When does a Dirac level dive? Critical couplings of the well 1/r^(3/4)

In the continuum in three dimensions (ħ = c = 1, unit mass), the radial Dirac equations are G′ + κG/r = (1 + E − V)F and F′ − κF/r = (1 − E + V)G. Here V = −ζf, with f = 1/r^(3/4). For κ = −1, 1 and −2, bound the ζ at which the lowest level reaches the lower continuum, E = −1. Errors are relative to that ζ.

Bounds are rounded outwards (lower ones down, upper ones up). Errors come from the printed numbers.

At E = −1, eliminating F leaves the form ∫[(G′ + κG/r)²/(ζf) + (2 − ζf)G²] dr, which is positive until the level dives. Completing the square with any y(r) gives ζ ≥ inf L, where L = (2 + y′ − 2κy/r)/((1 + y²)f). Setting the form to zero for a trial G, with averages in G², gives ζ ≤ (1 + √(1 + PK))/P, with P = ⟨f⟩ and K = ⟨(G′/G + κ/r)²/f⟩. From a simple start, and with coefficients from convex optimization, each step adds the term that does best and can be rounded and proved in interval arithmetic, with near ties going to the shorter formula. A few of the others, picked by rank, are compared with it, using unrounded and uncertified optima. The tables give L at a few radii, the lower bound's error, and the time to round and prove it. Errors are measured from the middle of a validated node count's interval.

Take κ = −1.
1. With y = 0.8, L = (2 + 1.6/r)/(1.64f) ≥ 1.81, tightest at r ≈ 0.27.
2. Adding ln(1 + 5r) removes 92% of the error. That gain would be 97% as large with r/(0.5 + r) and 51% with r/(0.25 + r²). With y = 0.44 + 0.39 ln(1 + 5r), y′ + 2y/r = 0.88/r + 0.78 ln(1 + 5r)/r + 1.95/(1 + 5r) and L ≥ 1.998, tightest at r ≈ 0.12 and 0.73.
3. Adding e^(−20r) removes 74% of the error. That gain would be 87% as large with r/√(0.0025 + r²) and 23% with r e^(−20r). With y = 0.425 + 0.3926 ln(1 + 5r) − 0.11e^(−20r), y′ + 2y/r = 0.85/r + 0.3926(2 ln(1 + 5r)/r + 5/(1 + 5r)) + (2.2 − 0.22/r)e^(−20r) and L ≥ 2.0108, tightest at r ≈ 0.043, 0.18 and 0.67.
4. Adding e^(−2r) removes 39% of the error. That gain would be 84% as large with r e^(−r) and 4.6% with 1/(0.2 + r). With y = 0.22 + 0.5025 ln(1 + 5r) − 0.094e^(−20r) + 0.1952e^(−2r), y′ + 2y/r = 0.44/r + 0.5025(2 ln(1 + 5r)/r + 5/(1 + 5r)) + 0.188(10 − 1/r)e^(−20r) + 0.3904(1/r − 1)e^(−2r) and L ≥ 2.0125, tightest at r ≈ 0.046, 0.22 and 0.95.
A node count gives 2.01519 < ζ < 2.01520.
step | L(0.02) | L(0.1) | L(0.29) | L(0.68) | L(2) | error | time
1 | 2.66 | 1.95 | 1.81 | 1.99 | 2.87 | 10% | 10 ms
2 | 2.231 | 1.999 | 2.006 | 2.000 | 2.066 | 0.85% | 50 ms
3 | 2.0388 | 2.0135 | 2.0125 | 2.0110 | 2.0794 | 0.22% | 0.1 s
4 | 2.0468 | 2.0154 | 2.0129 | 2.0128 | 2.0187 | 0.13% | 0.2 s
G = r e^(−3.5r) has P ≈ 2.43795 and K = ⟨3.5²/f⟩ ≈ 6.29504, so ζ ≤ 2.069 (2.7%). G = r e^(−4.3√r) has P = 301√215 √π/3200 ≈ 2.44462 and K = ⟨(2.15/√r)²/f⟩ ≈ 5.91292, so ζ ≤ 2.0172 (0.099%).

Take κ = 1.
1. With y = −0.8, L = (2 + 1.6/r)/(1.64f) ≥ 1.81, tightest at r ≈ 0.27.
2. Adding ln(1 + 50r) removes 94% of the error. That gain would be 91% as large with r/(0.2 + r). With y = −2.12 + 0.567 ln(1 + 50r), y′ − 2y/r = 4.24/r + 1.134(25/(1 + 50r) − ln(1 + 50r)/r) and L ≥ 2.304, tightest at r ≈ 0.14 and 0.82.
3. Adding r/(0.0001 + r²) removes 74% of the error. That gain would be 99% as large with r/√(0.0025 + r²). With y = −2.03 + 0.542 ln(1 + 50r) − 0.0117r/(0.0001 + r²), y′ − 2y/r = 4.06/r + 1.084(25/(1 + 50r) − ln(1 + 50r)/r) + 117(1 + 30000r²)/(1 + 10000r²)² and L ≥ 2.3269, tightest at r ≈ 0.11 and 0.61.
A node count gives 2.33505 < ζ < 2.33506.
step | L(0.01) | L(0.068) | L(0.21) | L(0.54) | L(1) | error | time
1 | 3.12 | 2.07 | 1.82 | 1.91 | 2.20 | 22% | 10 ms
2 | 2.759 | 2.326 | 2.309 | 2.313 | 2.310 | 1.3% | 70 ms
3 | 2.3427 | 2.3302 | 2.3311 | 2.3274 | 2.3456 | 0.35% | 0.2 s
G = r² e^(−5.2r) has P ≈ 1.99922 and K = ⟨(3/r − 5.2)²/f⟩ ≈ 7.58290, so ζ ≤ 2.52 (7.9%). G = r^(3/2) e^(−5.6√r) has P = 231√70 √π/1600 ≈ 2.14100 and K = ⟨(2.5/r − 2.8/√r)²/f⟩ = 0.47315625√70 √π ≈ 7.01663, so ζ ≤ 2.3367 (0.070%).

Take κ = −2.
1. With y = 0.8, L = (2 + 3.2/r)/(1.64f) ≥ 3.04, tightest at r ≈ 0.53.
2. Adding ln(1 + 5r) removes 96% of the error. That gain would be 98% as large with r/(1 + r). With y = 0.357 + 0.316 ln(1 + 5r), y′ + 4y/r = 1.428/r + 1.264 ln(1 + 5r)/r + 1.58/(1 + 5r) and L ≥ 3.2128, tightest at r ≈ 0.18 and 0.78.
3. Adding e^(−2r) removes 74% of the error. That gain would be 97% as large with r/(1 + r²). With y = 0.19 + 0.4038 ln(1 + 5r) + 0.1623e^(−2r), y′ + 4y/r = 0.76/r + 0.4038(4 ln(1 + 5r)/r + 5/(1 + 5r)) + 0.3246(2/r − 1)e^(−2r) and L ≥ 3.218, tightest at r ≈ 0.25 and 0.63.
A node count gives 3.21978 < ζ < 3.21979.
step | L(0.09) | L(0.26) | L(0.54) | L(1) | L(2) | error | time
1 | 3.76 | 3.18 | 3.04 | 3.17 | 3.69 | 5.6% | 10 ms
2 | 3.2425 | 3.2156 | 3.2153 | 3.2155 | 3.2795 | 0.22% | 60 ms
3 | 3.2509 | 3.2181 | 3.2181 | 3.2182 | 3.2226 | 0.055% | 0.2 s
G = r² e^(−3.6r) has P ≈ 1.51735 and K = ⟨3.6²/f⟩ ≈ 9.67910, so ζ ≤ 3.270 (1.6%). G = r² e^(−5.9√r) has P ≈ 1.56767 and K = ⟨(2.95/√r)²/f⟩ ≈ 9.82732, so ζ ≤ 3.2217 (0.059%).

The local and trial bounds alone prove that κ = −1 dives before κ = 1, and prove that κ = 1 dives before κ = −2.